Delsarte–Yudin bounds for 89 particles on the sphere S³ with the Riesz repulsion 1/r⁶

N = 89 classical particles lie on the unit sphere in ℝ⁴, and r is the chord between two. The energy E sums 1/r⁶ over all 3916 pairs, and E₀ is its minimum.

Bounds are rounded outwards (lower ones down, upper ones up). Gaps come from the printed bounds, and shares of the gap are rounded so that they add up.

With t = x·y = 1 − r²/2, a pair has f(t) = 1/(2 − 2t)³. The zonal polynomials of S³ are P₁ = t, P₂ = (4t² − 1)/3, P₃ = 2t³ − t, P₄ = (16t⁴ − 12t² + 1)/5, P₅ = (16t⁵ − 16t³ + 3t)/3, P₆ = (64t⁶ − 80t⁴ + 24t² − 1)/7, … By the addition theorem, each structure factor S_k = 1 + (2/89) Σ_pairs P_k(t) is a sum of squares. For h = Σ c_k P_k,
E = 3960.5 c₀ − 44.5 h(1) + Σ_pairs (f − h) + 44.5 Σ_(k≥1) c_k S_k,
so E₀ ≥ 3960.5 c₀ − 44.5 h(1) if h ≤ f and c₁, c₂, … ≥ 0.

Where should h touch f? The uniform moments are ⟨t^j⟩ = 0, 1/4, 0, 1/8, 0, 5/64, 0, 7/128, 0, … If S₁ to S_m vanished, a particle's 88 partners would have Σ t^j = 89⟨t^j⟩ − 1 = −1, 85/4, −1, 81/8, −1, 381/64, −1, 495/128, −1, … up to j = m. Rule m, the Gauss or Radau quadrature for these sums, puts w partners at each root t of a polynomial. As f's derivatives are nonnegative, its Hermite interpolant there is an h ≤ f. Each has c_k ≥ 0, and proves E₀ ≥ 44.5 Σ w f. The last column is the rule's own 1 + Σ w P_(m+1)(t), which no real configuration can make negative. All entries are calculated from the unrounded t and w.
m | polynomial | t (w) | f(t) | lower bound | S_(m+1)
1 | 88t + 1 | −0.011 (88) | 0.1208 | 473 | −28
2 | (t + 1)(116t − 27) | −1 (17.43), 0.233 (70.57) | 0.01563, 0.2768 | 881 | −31
3 | 112t² + 4t − 27 | −0.509 (43.42), 0.473 (44.58) | 0.03637, 0.8563 | 1768 | −16
4 | (t + 1)(162t² − 46t − 27) | −1 (6.15), −0.290 (48.42), 0.574 (33.44) | 0.01563, 0.05819, 1.619 | 2538 | −17
5 | 150t³ + 12t² − 71t − 2 | −0.715 (21.36), −0.028 (43.29), 0.664 (23.35) | 0.02476, 0.1150, 3.283 | 3656 | −10
6 | (t + 1)(1104t³ − 294t² − 414t + 49) | −1 (2.81), −0.554 (28.22), 0.113 (38.45), 0.708 (18.52) | 0.01563, 0.03328, 0.1792, 5.001 | 4472 | −9.9
7 | 944t⁴ + 160t³ − 648t² − 60t + 49 | −0.819 (11.42), −0.343 (30.31), 0.249 (31.64), 0.743 (14.62) | 0.02078, 0.05162, 0.2950, 7.363 | 5287 | −5.7
8 | (t + 1)(3920t⁴ − 608t³ − 2352t² + 228t + 147) | −1 (1.44), −0.705 (16.4), −0.219 (29.84), 0.320 (27.46), 0.759 (12.84) | 0.01563, 0.02520, 0.06906, 0.3981, 8.921 | 5696 | −4.1
9 | 544t⁵ + 240t⁴ − 448t³ − 144t² + 66t + 9 | −0.886 (5.89), −0.568 (18.6), −0.118 (27.28), 0.364 (24.28), 0.766 (11.95) | 0.01864, 0.03240, 0.08952, 0.4864, 9.815 | 5885 | 0.48
At m = 10 the rule needs w = −0.69 at t = −1. Rule 9 has S₁₁ = 8.8, S₁₂ = 1.8, S₁₃ = −4.8, S₁₄ = 1.1, S₁₅ = 0.86.

For an explicit h of degree 5, round the nodes to −0.7, −0.7, 0, 0, 0.7, 0.7 (doubled where h is tangent). Calculated unrounded and shown to 4 decimals, f's divided differences are
order 0: 0.0254, 0.0254, 0.125, 0.125, 4.6296, 4.6296
order 1: 0.0449, 0.1422, 0.375, 6.4352, 46.2963
order 2: 0.139, 0.3325, 8.6574, 56.9444
order 3: 0.2764, 5.9463, 68.9815
order 4: 4.0499, 45.0251
order 5: 29.268
h = 0.0254 + 0.0449(t + 0.7) + 0.139(t + 0.7)² + 0.2764(t + 0.7)²t + 4.0499(t + 0.7)²t² + 29.268(t + 0.7)²t²(t − 0.7)
= 0.125 + 0.375t − 7.5284t² − 8.395t³ + 24.5375t⁴ + 29.268t⁵
= 1.3101 + 5.3238 P₁ + 8.156 P₂ + 10.4365 P₃ + 7.668 P₄ + 5.4877 P₅.
Here f − h = (t + 0.7)²t²(t − 0.7)² f⁽⁶⁾(ξ)/720 ≥ 0, h(1) = 38.3821 and E₀ ≥ 3480.

Rule 9 violates S₁₃ ≥ 0. Linear programs go further, with h ≤ f proved in interval arithmetic.
degree | k > 9 held at S_k ≈ 0 | nearest shells t (w) with w ≥ 0.01, uncertified | lower bound | next S_k ≤ −0.002 (k ≤ 28) | seconds
13 | 13 | −0.047 (21.77), 0.379 (22.75), 0.768 (11.74) | 5921 | S₁₄ = −2.6 | 0.07
14 | 13, 14 | 0.016 (15.69), 0.385 (21.85), 0.768 (11.69) | 5928 | S₁₅ = −3.1 | 0.08
15 | 13, 14, 15 | 0.165 (12.02), 0.413 (17.9), 0.77 (11.46) | 5960 | S₁₆ = −0.69 | 0.08
16 | 13, 14, 15, 16 | 0.189 (11.99), 0.417 (17.02), 0.77 (11.45) | 5961 | S₁₇ = −0.34 | 0.08
28 | 13, 14, 15, 16, 20, 25 | 0.211 (11.66), 0.421 (16.24), 0.77 (11.42) | 5964 | – | 0.1

The best of 1000 numerical descents has, numerically, 14 kinds of site, with t from −0.999 to 0.823. Its verified energy gives 5964 ≤ E₀ ≤ 6161. Relative to the upper bound, the gap is 92% at degree 1, 86% at 2, 71% at 3, 59% at 4, 41% at 5, 27% at 6, 14% at 7, 7.5% at 8, 4.5% at 9, 3.9% at 13, 3.8% at 14, 3.3% at 15, 3.2% at 16 and 3.2% at 28.

Of the remaining gap of 197, Σ (f − h) supplies 56.0% (all shares are uncertified, and from unrounded values). Here the trial's pairs are assigned to the relaxed optimum's nearest shell in t, for the first 7 of 9:
r | partners, relaxed | partners, trial | share of gap
0.678 | 11.4 | 11.55 | 43.8%
1.076 | 16.2 | 16.49 | 3.1%
1.256 | 11.7 | 11.06 | 0.2%
1.445 | 4.87 | 6.29 | under 0.1%
1.526 | 18.4 | 15.82 | under 0.1%
1.684 | 5.87 | 7.82 | under 0.1%
1.760 | 7.20 | 6.11 | under 0.1%
The S_k supply 44.0%, with 5.9% from those that the next table leaves out. Forbidding P_k at degree 28 adds the last column to the relative gap. A 0 means zero within the solvers' tolerance.
k | c_k | relaxed S_k | trial S_k | share of gap | loss
1 | 10.6 | 0 | 3.3×10⁻⁵ | under 0.1% | 95%
2 | 18.6 | 0 | 0.0014 | 0.6% | 86%
4 | 25.6 | 0 | 0.0090 | 5.2% | 63%
6 | 17.5 | 0 | 0.033 | 13.0% | 35%
7 | 11.4 | 0 | 0.0036 | 0.9% | 22%
8 | 5.57 | 0 | 0.12 | 15.5% | 9.1%
9 | 2.10 | 0 | 0.061 | 2.9% | 2.6%
10 | 0 | 2.2 | 2.6 | 0% | 0
11 | 0 | 5.6 | 4.2 | 0% | 0
12 | 0 | 0.67 | 1.3 | 0% | 0

No slack term can exceed the gap, so a ground state has every r ≥ 0.39 (by interval bounds on the last f − h; the trial's least is 0.596) and S₁ ≤ 197/(44.5c₁) ≤ 0.42, or |Σx| ≤ 6.2.